12 repelling beads joined by 11 springs into a star with arms of 1, 1, 1, 1, 3 and 4 springs

Classical beads a to l move in three dimensions. Each of the springs ab, bc, cd, de, df, dg, dh, di, ij, jk, kl has the energy r²/2, and each of the 66 pairs of beads adds 1/r, r being their distance. Springs can cross. Enclose the lowest energy E₀.

Bounds are rounded outwards (lower ones down, upper ones up), the best c down, and energies in other dimensions up. Unless stated otherwise, gaps come from the printed bounds.

For any w > 0, 1/r ≥ m(w) − wr²/2 with m = (3/2)w^(1/3), and equality at w = 1/r³. Giving each pair a weight w leaves Σ m(w) plus a quadratic form in the positions, with the matrix Ω = L − L(w), where L is the springs' graph Laplacian and L(w) that of the weights. So Ω ⪰ 0 proves E₀ ≥ Σ m(w).

Equal weights. The degrees are 1, 2, 2, 6, 1, 1, 1, 1, 2, 2, 2, 1, and det(λ − L) = λ(λ − 1)⁴(λ⁷ − 18λ⁶ + 122λ⁵ − 400λ⁴ + 662λ³ − 512λ² + 144λ − 12). Its lowest nonzero root, 0.1461, must cover the eigenvalue 12w of L(w), so w = 0.01217 (rounded down) and E₀ ≥ 22.77.

Paths. There are 11, 20, 13, 12, 7, 2, 1 pairs at graph distances D = 1, 2, 3, 4, 5, 6, 7. Try w = c/D³. By Cauchy–Schwarz a pair's r² is at most D times the sum of r² along a shortest path, so it loads each spring there by c/D², shared equally among such paths. The loads, divided by c, are
di: 1 + 6/4 + 7/9 + 8/16 + 7/25 + 2/36 + 1/49 = 4.1337
cd: 1 + 6/4 + 7/9 + 7/16 + 3/25 + 2/36 + 1/49 = 3.9112
ij: 1 + 2/4 + 7/9 + 7/16 + 7/25 + 2/36 + 1/49 = 3.0712
bc: 1 + 2/4 + 6/9 + 6/16 + 2/25 + 2/36 + 1/49 = 2.6976
de df dg dh: 1 + 5/4 + 2/9 + 2/16 + 1/25 = 2.6372
jk: 1 + 2/4 + 2/9 + 6/16 + 6/25 + 2/36 + 1/49 = 2.4132
ab: 1 + 1/4 + 1/9 + 5/16 + 1/25 + 1/36 + 1/49 = 1.7618
kl: 1 + 1/4 + 1/9 + 1/16 + 5/25 + 1/36 + 1/49 = 1.6718
Loads up to 1 keep Ω ⪰ 0, so c ≈ 0.2419. The unrounded c gives m ≈ 0.9346, 0.4673, 0.3115, 0.2337, 0.1869, 0.1558, 0.1335 and E₀ ≥ 28.23. Testing Ω directly allows c = 0.3457, for 31.80.

Free weights. E is convex in the Gram matrix of the beads, so its minimum in 11 dimensions is easy to find, and its unrounded distances give the best w, here rounded down.
pairs | D | r | w | m | r in 3D
ab | 1 | 1.171 | 0.622 | 1.2804 | 1.17
bc | 1 | 1.415 | 0.353 | 1.0601 | 1.42
cd | 1 | 1.800 | 0.171 | 0.8326 | 1.84
de df dg dh | 1 | 1.379 | 0.381 | 1.0874 | 1.36
di | 1 | 1.848 | 0.158 | 0.8109 | 1.88
ij | 1 | 1.496 | 0.298 | 1.0019 | 1.50
jk | 1 | 1.337 | 0.418 | 1.1215 | 1.34
kl | 1 | 1.152 | 0.653 | 1.3014 | 1.15
ac | 2 | 2.586 | 0.0578 | 0.5800 | 2.59
bd | 2 | 3.214 | 0.0301 | 0.4666 | 3.26
ce cf cg ch | 2 | 2.409 | 0.0715 | 0.6226 | 2.28
ci | 2 | 3.304 | 0.0277 | 0.4539 | 3.72
dj | 2 | 3.344 | 0.0267 | 0.4483 | 3.38
ef eg eh fg fh gh | 2 | 2.117 | 0.105 | 0.7077 | 1.93–2.73
ei fi gi hi | 2 | 2.473 | 0.0661 | 0.6065 | 2.34
ik | 2 | 2.833 | 0.0439 | 0.5292 | 2.84
jl | 2 | 2.489 | 0.0648 | 0.6025 | 2.49
ad | 3 | 4.384 | 0.0118 | 0.3415 | 4.43
be bf bg bh | 3 | 3.655 | 0.0204 | 0.4099 | 3.52
bi | 3 | 4.640 | 0.01 | 0.3232 | 5.14
cj | 3 | 4.721 | 0.0095 | 0.3177 | 5.22
dk | 3 | 4.680 | 0.00975 | 0.3204 | 4.72
ej fj gj hj | 3 | 3.805 | 0.0181 | 0.3938 | 3.66
il | 3 | 3.986 | 0.0157 | 0.3756 | 3.99
ae af ag ah | 4 | 4.756 | 0.00929 | 0.3153 | 4.62
ai | 4 | 5.777 | 0.00518 | 0.2595 | 6.31
bj | 4 | 5.989 | 0.00465 | 0.2504 | 6.64
ck | 4 | 6.022 | 0.00457 | 0.2489 | 6.56
dl | 4 | 5.832 | 0.00504 | 0.2572 | 5.87
ek fk gk hk | 4 | 5.072 | 0.00766 | 0.2957 | 4.93
aj | 5 | 7.085 | 0.00281 | 0.2117 | 7.81
bk | 5 | 7.247 | 0.00262 | 0.2068 | 7.97
cl | 5 | 7.155 | 0.00272 | 0.2094 | 7.71
el fl gl hl | 5 | 6.187 | 0.00422 | 0.2424 | 6.04
ak | 6 | 8.313 | 0.00174 | 0.1804 | 9.15
bl | 6 | 8.353 | 0.00171 | 0.1794 | 9.13
al | 7 | 9.397 | 0.0012 | 0.1594 | 10.30
Ω has the diagonal 0.26, 0.894, 1.088, 4.064, 0.107, 0.107, 0.107, 0.107, 1.177, 1.103, 0.836, 0.239, and exact elimination finds only the positive pivots 0.260, 0.345, 0.157, 0.430, 0.003, 0.002, 0.002, 0.002, 0.247, 0.162, 0.01. So E₀ ≥ 34.47. Weights of 14 digits (0.01 s) give 34.48, and with the best of 150 descents in 3D,
34.48 ≤ E₀ ≤ 34.67.

Relative to the upper bound, the gap is 34% with equal weights, 19% with paths, 8.3% with the best c and 0.55% with free weights. The relaxed optimum spans 5 dimensions (numerically), with Σx² = 85.3, 10.5, 2.24, 2.24, 2.24 along its principal axes. The trial has Σx² = 102, 3.72, 3.72. Of the gap, from unrounded values, 0.6% is the quadratic form Ω, and the tangents lose 99.4%, led by the rows of ef (69.3%), ce (4.4%) and ei (4.2%). The best energies found in 1D (48.19) and in 2D (35.43) obey the same bound.